Local energies for Rydberg atoms with blockade on a graph of seven sites and eight bonds

The bonds ⟨ij⟩ are 1–2, 1–3, 2–3, 3–4, 4–5, 5–6, 5–7, 6–7. Each atom is 0 or 1 (excited, at energy δ), and bonded atoms are never both excited. Each allowed flip has amplitude −g. Enclose the lowest eigenvalue E₀ for
  (a) g = 3 on site 4, 2 on sites 3, 5 and 1 elsewhere; δ = −4 on sites 3, 5 and −6 elsewhere
  (b) g = 3; δ = 2
  (c) g = 1; δ = 1

Bounds are rounded outwards (lower ones down, upper ones up). Percentages come from the rounded numbers as printed.

(a) No off-diagonal element is positive, so by Perron–Frobenius some ground state is nonnegative and has every symmetry. Up to the site permutations (1 6 2 7)(3 5) and (1 2), the amplitudes (with their weights) are ψ₁ on 0000000 (1), ψ₂ on 1000000 (4), ψ₃ on 0010000 (2), ψ₄ on 0001000 (1), ψ₅ on 1001000 (4), ψ₆ on 1000100 (4), ψ₇ on 1000010 (4), ψ₈ on 0010100 (1), ψ₉ on 1001010 (4). The weight w counts the configurations that share an amplitude. H is symmetric for the squared norm Σ wψ², and ⟨H⟩ = Σ wψ(Hψ)/Σ wψ². On the amplitudes, H acts as
  (Hψ)₁ = −4ψ₂ − 4ψ₃ − 3ψ₄
  (Hψ)₂ = −ψ₁ − 6ψ₂ − 3ψ₅ − 2ψ₆ − 2ψ₇
  (Hψ)₃ = −2ψ₁ − 4ψ₃ − 2ψ₆ − 2ψ₈
  (Hψ)₄ = −3ψ₁ − 6ψ₄ − 4ψ₅
  (Hψ)₅ = −3ψ₂ − ψ₄ − 12ψ₅ − 2ψ₉
  (Hψ)₆ = −2ψ₂ − ψ₃ − 10ψ₆
  (Hψ)₇ = −2ψ₂ − 12ψ₇ − 3ψ₉
  (Hψ)₈ = −4ψ₃ − 8ψ₈
  (Hψ)₉ = −2ψ₅ − 3ψ₇ − 18ψ₉
The row sums are −11, −14, −10, −13, −18, −13, −17, −12, −23, so E₀ ≥ −23 (Gershgorin).

For any positive ψ, the lowest level is a weighted average of the entry-by-entry ratios Hψ/ψ, as the overlap of ψ with that nonnegative ground state shows. So the least ratio is a lower bound (Barta), while ⟨H⟩ is an upper bound. ψ = (1, 1, 1, 1, 1, 1, 1, 1, 2) gives Hψ = (−11, −14, −10, −13, −20, −13, −20, −12, −41), with ratios −11, −14, −10, −13, −20, −13, −20, −12, −20.5. The least gives E₀ ≥ −41/2 = −20.5, and ⟨H⟩ = (−11 − 56 − 20 − 13 − 80 − 52 − 80 − 12 − 328)/(1 + 4 + 2 + 1 + 4 + 4 + 4 + 1 + 16) = −652/37 ≤ −17.6216.

ψ = (1, 2, 1, 2, 4, 1, 5, 1, 12) gives Hψ = (−18, −37, −10, −31, −80, −15, −100, −12, −239), with ratios of about −18, −18.5, −10, −15.5, −20, −15, −20, −12, −19.92. The least gives E₀ ≥ −20, and ⟨H⟩ = (−18 − 296 − 20 − 62 − 1280 − 60 − 2000 − 12 − 11472)/(1 + 16 + 2 + 4 + 64 + 4 + 100 + 1 + 576) = −3805/192 ≤ −19.8177.

Hence −20 ≤ E₀ ≤ −19.8177, a gap of 10% of the trial energy's depth below the best unsymmetrized configuration (at −18). Numerically (uncertified) E₀ ≈ −19.8820, so the lower bound has 65% of the slack.

(b) Now
  (Hψ)₁ = −12ψ₂ − 6ψ₃ − 3ψ₄
  (Hψ)₂ = −3ψ₁ + 2ψ₂ − 3ψ₅ − 3ψ₆ − 6ψ₇
  (Hψ)₃ = −3ψ₁ + 2ψ₃ − 6ψ₆ − 3ψ₈
  (Hψ)₄ = −3ψ₁ + 2ψ₄ − 12ψ₅
  (Hψ)₅ = −3ψ₂ − 3ψ₄ + 4ψ₅ − 6ψ₉
  (Hψ)₆ = −3ψ₂ − 3ψ₃ + 4ψ₆
  (Hψ)₇ = −6ψ₂ + 4ψ₇ − 3ψ₉
  (Hψ)₈ = −6ψ₃ + 4ψ₈
  (Hψ)₉ = −6ψ₅ − 3ψ₇ + 6ψ₉
The row sums are −21, −13, −10, −13, −8, −2, −5, −2, −3, so E₀ ≥ −21.

ψ = (5, 3, 2, 3, 2, 1, 2, 1, 2) gives Hψ = (−57, −30, −20, −33, −22, −11, −16, −8, −6), with ratios −11.4, −10, −10, −11, −11, −11, −8, −8, −3. The least gives E₀ ≥ −57/5 = −11.4, and ⟨H⟩ = (−285 − 360 − 80 − 99 − 176 − 44 − 128 − 8 − 48)/(25 + 36 + 8 + 9 + 16 + 4 + 16 + 1 + 16) = −1228/131 ≤ −9.3740.

ψ = (16, 8, 7, 9, 5, 4, 4, 3, 3) gives Hψ = (−165, −83, −67, −90, −49, −29, −41, −30, −24), with ratios of about −10.31, −10.375, −9.57, −10, −9.8, −7.25, −10.25, −10, −8. The least gives E₀ ≥ −83/8 = −10.375, and ⟨H⟩ = (−2640 − 2656 − 938 − 810 − 980 − 464 − 656 − 90 − 288)/(256 + 256 + 98 + 81 + 100 + 64 + 64 + 9 + 36) = −4761/482 ≤ −9.8775.

Hence −10.375 ≤ E₀ ≤ −9.8775, a gap of 5.0% of the trial energy's depth below the best unsymmetrized configuration (at 0). Numerically E₀ ≈ −9.9357, so the lower bound has 88% of the slack.

(c) Now
  (Hψ)₁ = −4ψ₂ − 2ψ₃ − ψ₄
  (Hψ)₂ = −ψ₁ + ψ₂ − ψ₅ − ψ₆ − 2ψ₇
  (Hψ)₃ = −ψ₁ + ψ₃ − 2ψ₆ − ψ₈
  (Hψ)₄ = −ψ₁ + ψ₄ − 4ψ₅
  (Hψ)₅ = −ψ₂ − ψ₄ + 2ψ₅ − 2ψ₉
  (Hψ)₆ = −ψ₂ − ψ₃ + 2ψ₆
  (Hψ)₇ = −2ψ₂ + 2ψ₇ − ψ₉
  (Hψ)₈ = −2ψ₃ + 2ψ₈
  (Hψ)₉ = −2ψ₅ − ψ₇ + 3ψ₉
The row sums are −7, −4, −3, −4, −2, 0, −1, 0, 0, so E₀ ≥ −7.

ψ = (6, 3, 2, 4, 2, 1, 2, 1, 1) gives Hψ = (−20, −10, −7, −10, −5, −3, −3, −2, −3), with ratios of about −3.33, −3.33, −3.5, −2.5, −2.5, −3, −1.5, −2, −3. The least gives E₀ ≥ −7/2 = −3.5, and ⟨H⟩ = (−120 − 120 − 28 − 40 − 40 − 12 − 24 − 2 − 12)/(36 + 36 + 8 + 16 + 16 + 4 + 16 + 1 + 4) = −398/137 ≤ −2.9051.

ψ = (17, 8, 7, 8, 4, 3, 4, 3, 2) gives Hψ = (−54, −24, −19, −25, −12, −9, −10, −8, −6), with ratios of about −3.18, −3, −2.71, −3.125, −3, −3, −2.5, −2.67, −3. The least gives E₀ ≥ −54/17 ≥ −3.1765, and ⟨H⟩ = (−918 − 768 − 266 − 200 − 192 − 108 − 160 − 24 − 48)/(289 + 256 + 98 + 64 + 64 + 36 + 64 + 9 + 16) = −671/224 ≤ −2.9955.

Hence −3.1765 ≤ E₀ ≤ −2.9955, a gap of 6.0% of the trial energy's depth below the best unsymmetrized configuration (at 0). Numerically E₀ ≈ −3.0050, so the lower bound has 95% of the slack.